Weighted clusters for the spin-1/2 Heisenberg model on a four-coordinated hexagonal net, J = (1, 0.2)

Spins 1/2 sit on an infinite four-coordinated hexagonal net. Its 3D cell has six sites (A1 to A6), and A3(−1,0,−1) is A3 shifted by (−1,0,−1) cells. Each cell's twelve bonds form two symmetry classes:
class 1, J₁ = 1: A1–A2, A1–A5, A2–A3(−1,0,−1), A3–A4, A4–A6, A5–A6(−1,0,0) (making chains)
class 2, J₂ = 0.2: A1–A3, A1–A6(0,1,−1), A2–A4(0,1,0), A2–A5(0,1,−1), A3–A6(0,1,1), A4–A5(0,0,1) (making chains)
H = Σ J Sᵢ·Sⱼ counts each bond once, with ħ = 1. Bound the ground-state energy per site, e.

Bounds are rounded outwards (lower ones down, upper ones up). Unless stated otherwise, gaps and percentages come from the printed numbers.

Let c₁, c₂ be the means of ⟨S·S⟩ over each class. Then e = c₁ + 0.2 c₂. Adding angular momenta shows 2c₁ ≥ −1 on a two-arm star (A1, A2, A5) and 2c₁ + c₂ ≥ −5/4 on a three-arm star (A1, A2, A3, A5). Multiplying by 0.3 and 0.2 and summing gives e ≥ −0.5500.

Any state bounds e from above. These repeat a unit along the given cell vectors, perhaps with commuting or disjoint gates on top, so that interval arithmetic can evaluate them on the infinite lattice.
optimized unit | repeated by | e ≤
18 unentangled spins | (2,1,0) (1,2,0) (0,0,1) | −0.275 + 10⁻⁶
18 spins with 36 commuting gates exp(−iθSᶻSᶻ), one a bond, in local axes | (2,1,0) (1,2,0) (0,0,1) | −0.4193
two 12-site clusters | (1,2,−1) (1,0,1) (0,0,2) | −0.4307
two 12-site clusters joined by two 4-site gates | (1,2,−1) (1,0,1) (0,0,2) | −0.4425

For Anderson's cluster bound, spread one cell's total couplings, 6 for c₁ and 1.2 for c₂, over the matching terms in a cluster, to make an operator W. Averaged over its symmetry copies, ⟨W⟩ = 6e in the ground state, so e ≥ λ/6 for its lowest eigenvalue λ. The weights can be tuned, and other terms added with weights that cancel over equivalent places, since neither changes that average. These are six of 49 clusters tried with tuned weights, each the best trade-off of bound and simplicity in its size range, except V, picked as a weaker contrast:
I, A1 with its four neighbours: A1, A3, A6(0,1,−1), A2, A5
II, A1 with its four neighbours and two further sites: A1, A3, A6(0,1,−1), A2, A5, A6(−1,0,0), A3(−1,0,−1)
III, a class-1 bond with its six neighbours and two further sites: A1, A2, A4(0,1,0), A6(0,1,−1), A5, A3(−1,0,−1), A3, A5(0,1,−1), A6(−1,0,0), A4(−1,0,−1)
IV, A1 with its four neighbours and eight further sites: A1, A3, A6(0,1,−1), A2, A5, A4, A4(0,1,−1), A4(0,1,0), A4(0,0,−1), A6(−1,0,0), A3(−1,0,−1), A2(1,0,1), A5(1,1,−1)
V, A1 with its four neighbours and eight further sites: A1, A3, A6(0,1,−1), A2, A5, A4, A4(0,1,−1), A4(0,1,0), A4(0,0,−1), A3(0,0,−2), A6(0,1,1), A6(−1,0,0), A3(−1,0,−1)
VI, a class-1 bond with its six neighbours and six further sites: A1, A2, A4(0,1,0), A6(0,1,−1), A5, A3(−1,0,−1), A3, A5(0,1,−1), A6(0,1,0), A4(0,1,−1), A4(0,0,−1), A6(−1,1,0), A6(−1,0,0), A4(−1,0,−1)

The table has certified lower bounds on e, with the number of free weights in brackets. The gap is from a row's best bound to the best trial state's energy, relative to that energy's magnitude, 0.4425.
cluster | sites | bonds by class | equal weights | tuned weights | added pair terms | added four-site terms | gap | seconds
I | 5 | 2+2 | −0.5242 | none free | none free | none free | 18% | <0.1
II | 7 | 4+2 | −0.5498 | −0.5040 (1) | −0.5038 (2) | none free | 14% | <0.1
III | 10 | 5+4 | −0.5296 | −0.4925 (3) | −0.4886 (9) | −0.4886 (57) | 10% | 0.8
IV | 13 | 8+4 | −0.5156 | −0.4906 (4) | −0.4804 (15) | not run | 8.6% | 2
V | 13 | 6+6 | −0.5841 | −0.4956 (4) | −0.4831 (13) | not run | 9.2% | 3
VI | 14 | 7+6 | −0.5862 | −0.4887 (5) | −0.4773 (23) | not run | 7.9% | 8
On VI, tuned weights close 68% of the gap from −0.5862 and added pair terms 7.9%.

Number the sites of VI from 1 to 14. Each row's terms share its weight evenly.
for | terms | equal weight | mean in a ground state of that W | tuned weight
c₁ | 1–2 | 6/7 | −0.530 | 2.02
c₁ | 1–5, 2–6 | 12/7 | −0.294 | 2.93
c₁ | 3–9, 4–10 | 12/7 | −0.747 | 0.05
c₁ | 5–13, 6–14 | 12/7 | −0.637 | 1
c₂ | 1–4, 2–3 | 0.4 | −0.049 | 0.54
c₂ | 1–7, 2–8 | 0.4 | −0.260 | 0.44
c₂ | 5–11, 6–12 | 0.4 | −0.157 | 0.22
Equal weights let c₁ be −0.747 on 3–9 but −0.294 on the equivalent 1–5. Tuning gives these two terms the weights 0.025 and 1.5, and both means become −0.452 in a mixture of the tuned W's lowest states. For total Sᶻ = 0, 1, 2, 3, 4, W's lowest levels are −2.9316, −2.9250, −2.9088, −2.8755, −2.8127, and no other sector goes below the least of them. With these rounded weights, interval Cholesky factorization proves W ≥ −2.9317, so e ≥ −0.4887.

That optimum still tells apart operators that the lattice makes equivalent. Added terms equalize the sets (a), (b) and (c) in turn, each the best of up to four tried, using eight of the 18 further free weights.
set | added terms | mean just before its turn | weight
(a) | S·S on 3–7, 4–8 | −0.317 | −0.07
(a) | S·S on 3–12, 4–11 | −0.306 | −0.03
(a) | S·S on 5–9, 6–10 | 0.137 | 0.1
(b) | S·S on 1–3, 2–4 | 0.101 | 0.11
(b) | S·S on 1–10, 2–9 | 0.029 | −0.29
(b) | S·S on 1–11, 2–12 | 0.095 | −0.14
(b) | S·S on 5–7, 6–8 | 0.136 | 0.32
(c) | S·S on 1–8, 2–7 | 0.085 | −0.2
(c) | S·S on 3–6, 4–5 | 0.095 | 0.11
(c) | S·S on 9–11, 10–12 | −0.013 | −0.03
(c) | S·S on 11–13, 12–14 | 0.125 | 0.12
The seven earlier weights are now 2.09, 2.98, 0, 0.93, 0.51, 0.43, 0.26. With this rounding, W ≥ −2.8717, so e ≥ −0.4787, a gain of 0.01. With unrounded weights, the three steps bring 64%, 28% and 8% of the gain. The table's −0.4773 comes from a separate certificate, with all 23 free weights tuned to seven decimals.

The best lower bound is the table's entry for VI with added pair terms, whose certificate isn't printed. So −0.4773 ≤ e ≤ −0.4425, which is 0.1675 to 0.2023 below the unentangled state's −0.275. Diagonalizing 18 sites with periods (2,1,0) (1,2,0) (0,0,1) gives an uncertified −0.4749.
uncertified mean | optimum of cluster VI | best trial state | difference × coefficient in e
c₁ | −0.4586 | −0.4382 | 0.0204
c₂ | −0.0934 | −0.0214 | 0.0144
The last column adds up to 0.0348, which is cluster VI's gap.

Retuning cluster IV, without added terms, at other values of J₂ gives these bounds, beside its uncertified means:
J₂ | e ≥ | c₁ | c₂
−0.4 | −0.5172 | −0.45 | 0.16
−0.2 | −0.4876 | −0.46 | 0.13
0 | −0.4672 | −0.47 | 0.004
0.4 | −0.5308 | −0.43 | −0.24
0.6 | −0.5871 | −0.40 | −0.32
1 | −0.7324 | −0.33 | −0.40
Used as a trial state at another J₂, the original ground state has energy e + (c₂)(J₂ − 0.2), which can't be below that row's bound. Since e ≤ −0.4425, J₂ = 0.6 gives c₂ ≥ (−0.5871 + 0.4425)/0.4 ≥ −0.362 and J₂ = −0.2 gives c₂ ≤ (−0.4876 + 0.4425)/(−0.4) ≤ 0.113.